The order of 4 forms of HPSe, by two-sided energy bounds

A. HPSe lies in the yz plane, with z pointing from P to Se and H on the +y side. It has P–H = 1.45 Å, P–Se = 2.09 Å and ∠HPSe = 101°. Its state is the lowest ¹A′ in Cs, from 15a′² 16a′² 17a′² 18a′² 6a″² 19a′².
B. HPSe lies in the yz plane, with z pointing from P to Se and H on the +y side. It has P–H = 1.44 Å, P–Se = 2.19 Å and ∠HPSe = 94°. Its state is the lowest ³A″ in Cs, from 15a′² 16a′² 17a′² 18a′² 6a″² 19a′¹ 7a″¹.
C. HSeP lies in the yz plane, with z pointing from Se to P and H on the +y side. It has Se–H = 1.52 Å, Se–P = 2.11 Å and ∠HSeP = 107°. Its state is the lowest ¹A′ in Cs, from 15a′² 16a′² 17a′² 18a′² 6a″² 19a′².
D. HSeP lies in the yz plane, with z pointing from Se to P and H on the +y side. It has Se–H = 1.48 Å, Se–P = 2.25 Å and ∠HSeP = 95°. Its state is the lowest ³A″ in Cs, from 15a′² 16a′² 17a′² 18a′² 6a″² 19a′¹ 7a″¹.

At each geometry Ĥ is the Coulomb Hamiltonian of 12 electrons (38 more are frozen) in 9 orbitals: the highest occupied orbitals of restricted Hartree–Fock in cc-pVTZ, and the virtual combinations that complete the STO-3G space by largest overlap. Its rounded integrals define a finite-basis problem, not the continuum one. Bound the energy differences, in mEh, from k Lanczos steps on each Hartree–Fock (HF) determinant. Bounds are rounded outwards. Widths are taken from the printed bounds; other table entries, intermediate steps and diagnostics use unrounded values.

As exceptions, Ritz differences, bounds on differences and percentages based on them come from bounds that are already rounded. The percentage after “at least” is rounded down.

Count each spectrum from its own HF energy (−2741.207 Eh for A), so that the first Lanczos element is a₁ = 0. Later diagonal elements are a_k, and off-diagonal ones b_k. β is the second level rounded down, proved by an untimed Cholesky factorization of the whole matrix with its lowest state lifted. Percentages are the largest uncertified weights of excitations.
form | HF energy | states | second level | β | largest part of b₁² | b₁ | a₂ | b₂
A | 0 | 1316 | 79% 6a″ → 7a″ | 171 | 14% 18a′ 6a″ → 7a″ 20a′ | 271.83 | 1225.60 | 542.33
B | 7.17148 | 1722 | 76% 18a′ → 19a′ | 46 | 15% 17a′² → 21a′² | 210.85 | 1253.18 | 451.11
C | 38.35933 | 1316 | 90% 19a′² → 7a″² | 130 | 13% 17a′² → 21a′² | 246.19 | 1208.13 | 519.50
D | 3.80854 | 1722 | 89% 18a′ → 19a′ | 105 | 23% 17a′² → 21a′² | 203.75 | 1212.08 | 453.33

The lowest Ritz value U is an upper bound, and Temple's U − σ²/(β − U) a lower one. Lehmann's, the best from the same moments, is the lowest level after adding the diagonal element that makes β an eigenvalue. Take k = 2. For A, U = 1225.60/2 − √(1225.60²/4 + 271.83²) ≈ −57.58, with the residual σ = 542.33×57.58/√(271.83² + 57.58²) = 112.38, so Temple gives −57.58 − 112.38²/228.58 ≈ −112.9. Lehmann's extra element is 171 + 542.33²/(1225.60 − 171 + 271.83²/171) = 368.8, which gives −104.4. For D, U = 1212.08/2 − √(1212.08²/4 + 203.75²) ≈ −33.33, with the residual σ = 453.33×33.33/√(203.75² + 33.33²) = 73.18, so Temple gives −33.33 − 73.18²/138.33 ≈ −72.1. Lehmann's extra element is 105 + 453.33²/(1212.08 − 105 + 203.75²/105) = 241.8, which gives −67.5.

To enclose the difference between D and A (uncertified, 34.48), start from that of the HF energies, add a bound on the first one's correlation energy, and subtract the opposite bound on the second's. The correlation energies shown use Lehmann's bound:
k | ms | correlation, A | correlation, D | Ritz difference (no bound) | Temple | Lehmann | width/difference
1 | 11 | [−432.2, 0] | [−395.4, 0] | 3.8 | [−391.6, 436.1] | [−391.6, 436.1] | 24
2 | 20 | [−104.4, −57.5] | [−67.5, −33.3] | 28.0 | [−10.8, 83.5] | [−6.2, 75.0] | 2.4
3 | 30 | [−76.2, −65.1] | [−43.5, −36.7] | 32.21 | [23.6, 47.7] | [25.4, 43.4] | 0.52
4 | 40 | [−71.1, −67.2] | [−39.7, −37.5] | 33.51 | [30.2, 40.6] | [31.3, 37.5] | 0.18
6 | 60 | [−69.27, −68.48] | [−38.40, −38.00] | 34.29 | [33.29, 36.34] | [33.88, 35.08] | 0.035
8 | 78 | [−68.93, −68.78] | [−38.242, −38.150] | 34.44 | [34.188, 34.799] | [34.346, 34.589] | 0.0070
10 | 94 | [−68.877, −68.848] | [−38.206, −38.183] | 34.47 | [34.400, 34.573] | [34.450, 34.503] | 0.0015

Against the uncertified −68.87 and −38.20, the printed upper bounds at k = 4 are off by 1.67 and 0.7, which cancel to 0.97 in their difference. In the enclosure they add, along with Lehmann's 2.23 and 1.5, to 6.1 before its own rounding. The first row to prove that D lies above A is k = 3. Correlation within this space raises the difference by at least 804%.

form | largest weights (uncertified) | correlation, k = 10 | above A | kJ/mol | CCSD(T), kJ/mol
A | 92% RHF and 3.0% 6a″² → 7a″² | [−68.877, −68.848] | 0 | 0 | 0
B | 94% ROHF | [−41.10, −40.87] | [34.919, 35.179] | [91.67, 92.37] | 84.4
C | 93% RHF | [−57.223, −57.194] | [49.984, 50.043] | [131.23, 131.39] | 114.9
D | 96% ROHF | [−38.206, −38.183] | [34.450, 34.503] | [90.44, 90.59] | 87.3

No other symmetry of the same spin in this space falls below these bounds. The last column, uncertified, correlates the valence electrons in all of cc-pVTZ. It puts D 3.6% below the middle of its interval.